Ground-state phase diagram of the hard-core lattice gas on the centred rectangular lattice

The infinite centred rectangular lattice consists of the integer points (x, y) with x + y even, with metric R² = x² + 2y². Each site has an occupation n = 0 or 1, and H = Σ V nᵢnⱼ − Σ μ nᵢ, counting each pair once, with couplings labelled by symmetry class. No two particles may form a pair of class 1, 2, 3, 4 or 5.

class | R² | example | pairs per site
1 | 3 | (0,0) to (1,1) | 2
2 | 4 | (0,0) to (2,0) | 1
3 | 8 | (0,0) to (0,2) | 1
4 | 11 | (0,0) to (3,1) | 2
5 | 12 | (0,0) to (2,2) | 2
6 | 16 | (0,0) to (4,0) | 1
7 | 19 | (0,0) to (1,3) | 2
9 | 27 | (0,0) to (3,3) | 2

Bound the ground-state energy per site, E₀, for all real V₆, V₇, V₉ and μ.

With spatial averages θ = ⟨n⟩ and P = ⟨nᵢnⱼ⟩, the energy per site is E = −μθ + V₆P₆ + 2V₇P₇ + 2V₉P₉. An inequality that holds in every state of a small cluster can be averaged over all the cluster's symmetry images. That makes it a linear constraint on these moments in any configuration, periodic or not. Below, a, b, c, … are the values on a cluster's sites, in order, and brackets give the classes of their pairs.

On the triangle a (0,0), b (2,0), c (1,3) [ab excluded; ac, bc in class 7], the integer N = a+b−c has ⟨N⟩ = θ and ⟨N²⟩ = 3θ − 4P₇, so N(N−1) ≥ 0 gives L₁ = θ − 2P₇ ≥ 0.
On the triangle a (0,0), b (4,0), c (1,3) [ab in 6; ac in 7; bc in 9], (b+c−a)(b+c−a−1) ≥ 0 gives L₂ = θ − P₆ − P₇ + P₉ ≥ 0.
On the sites of L₂, (a−b+c)(a−b+c−1) ≥ 0 gives L₃ = θ − P₆ + P₇ − P₉ ≥ 0.
On a (−2,0), b (0,0), c (2,0), d (−1,3), e (1,3) [ab, bc, de excluded; ac in 6; ad, bd, be, ce in 7; ae, cd in 9], N = a+b+c−d−e has ⟨N⟩ = θ and ⟨N²⟩ = 5θ + 2P₆ − 8P₇ − 4P₉, so N(N−1) ≥ 0 gives L₄ = 2θ + P₆ − 4P₇ − 2P₉ ≥ 0.
On a (−1,−1), b (1,−1), c (−2,0), d (0,0), e (2,0), f (−1,1), g (1,1), k (−2,2), l (0,2), m (2,2), add these lines, whose means follow the arrows:
  −(a + b + c + d + e + f + g + l) → −8θ
  ce − km → 0, in class 6
  al + bl → 2P₇
  am + bk → 2P₉
Over 23 allowed states the least sum is −1, so L₅ = 1 − 8θ + 2P₇ + 2P₉ ≥ 0.
On a (−1,−1), b (1,−1), c (3,−1), d (−2,0), e (0,0), f (2,0), g (−1,1), k (1,1), l (3,1), m (0,2), o (2,2), add:
  2c − (b + d + e + f + g + k + l + m + o) → −7θ
  df + gl − 3ac → −P₆
  bm + bo − 2co → 0, in class 7
  3ao + cm → 4P₉
  2do − 2cg → 0, in a further class 8, with R² = 24
  dl − cd → 0, in a further class 9′, with R² = 27
Over 29 allowed states the least sum is −1, so L₆ = 1 − 7θ − P₆ + 4P₉ ≥ 0.
On the sites of L₆, add:
  c − (b + d + e + f + g + k + l + m + o) → −8θ
  df + gl − 2ac → 0, in class 6
  2am + bm + bo + co → 5P₇
  −cm → −P₉
  do − cg → 0, in class 8
  dl − cd → 0, in class 9′
Over 29 allowed states the least sum is −1, so L₇ = 1 − 8θ + 5P₇ − P₉ ≥ 0.
On a (0,−2), b (2,−2), c (−1,−1), d (1,−1), e (3,−1), f (−2,0), g (0,0), k (2,0), l (−1,1), m (1,1), o (3,1), p (0,2), r (2,2), add:
  b + r − 3(a + p) − 4(c + d + f + g + k + l + m) → −32θ
  4fk + ce + lo → 6P₆
  3(al + am + cp + dp) − (bm + bo + dr + er) → 8P₇
  −(ao + bl + cr + ep) → −4P₉
  2ap − 2br → 0, in a further class 10, with R² = 32
Over 46 allowed states the least sum is −4, so L₈ = 2 − 16θ + 3P₆ + 4P₇ − 2P₉ ≥ 0.

These, with the obvious P₆ ≥ 0, P₇ ≥ 0 and P₉ ≥ 0, enclose a polytope with 7 vertices. As E is linear, its least value at a vertex bounds E₀ from below.

vertex | k with Lₖ = 0 | θ | P₆ | P₇ | P₉ | E
I | 1, 2, 3, 4 | 0 | 0 | 0 | 0 | 0
II | 1, 2, 3, 4, 5, 6, 7, 8 | 1/6 | 1/6 | 1/12 | 1/12 | (V₆ + V₇ + V₉ − μ)/6
III | 1, 4, 5, 6, 8 | 1/7 | 0 | 1/14 | 0 | (V₇ − μ)/7
IV | 2, 3, 5, 6, 7 | 1/8 | 1/8 | 0 | 0 | (V₆ − μ)/8
V | 5, 7, 8 | 1/8 | 0 | 0 | 0 | −μ/8
VI | 3, 4, 7, 8 | 1/9 | 0 | 0 | 1/9 | (2V₉ − μ)/9
VII | 1, 2, 6 | 2/15 | 1/15 | 1/15 | 0 | (V₆ + 2V₇ − 2μ)/15

Periodic structures realize these:
I: the empty lattice.
II: particles only where 3x − y ≡ 0 mod 12 (6-site cell).
III: particles only where x + 2y ≡ 0 mod 7 (7-site cell).
IV: particles only where 2x + y ≡ 0 mod 8 (8-site cell).
V: particles only where x + 2y ≡ 0 mod 8 (8-site cell).
VI: particles only at (0,0), with periods (3,3), (3,−3) (9-site cell).
VII: particles only where 3x + 5y ≡ 0, 3 mod 15 (15-site cell).

As all 7 are realized, the bound is always exact. A realized vertex is a ground state wherever no adjacent vertex (in brackets) is lower, for example:
V: μ ≥ 0 (I), 4V₆ + 4V₇ + 4V₉ ≥ μ (II), 8V₇ ≥ μ (III), V₆ ≥ 0 (IV), 16V₉ + μ ≥ 0 (VI).
VI: μ ≥ 2V₉ (I), 3V₆ + 3V₇ ≥ V₉ + μ (II), 9V₇ ≥ 14V₉ + 2μ (III), 9V₆ ≥ 16V₉ + μ (IV), 16V₉ + μ ≤ 0 (V).
VII: 2μ ≥ V₆ + 2V₇ (I), 3V₆ + V₇ + 5V₉ ≥ μ (II), V₇ ≥ 7V₆ + μ (III), 7V₆ + μ ≥ 16V₇ (IV).

The last table starts from the box in which each moment has its own range, and admits the Lₖ by cluster size. It counts the region's vertices and those that a structure realizes. The searches whose results were kept took 0.4 s, with candidate clusters and inequalities already listed.

inequalities | vertices | realized | relative volume
none | 16 | 1 | 53000
up to 3 sites | 10 | 1 | 4600
up to 5 sites | 7 | 1 | 3040
up to 10 sites | 7 | 5 | 1.35
up to 11 sites | 8 | 7 | 1.05
up to 13 sites | 7 | 7 | 1.00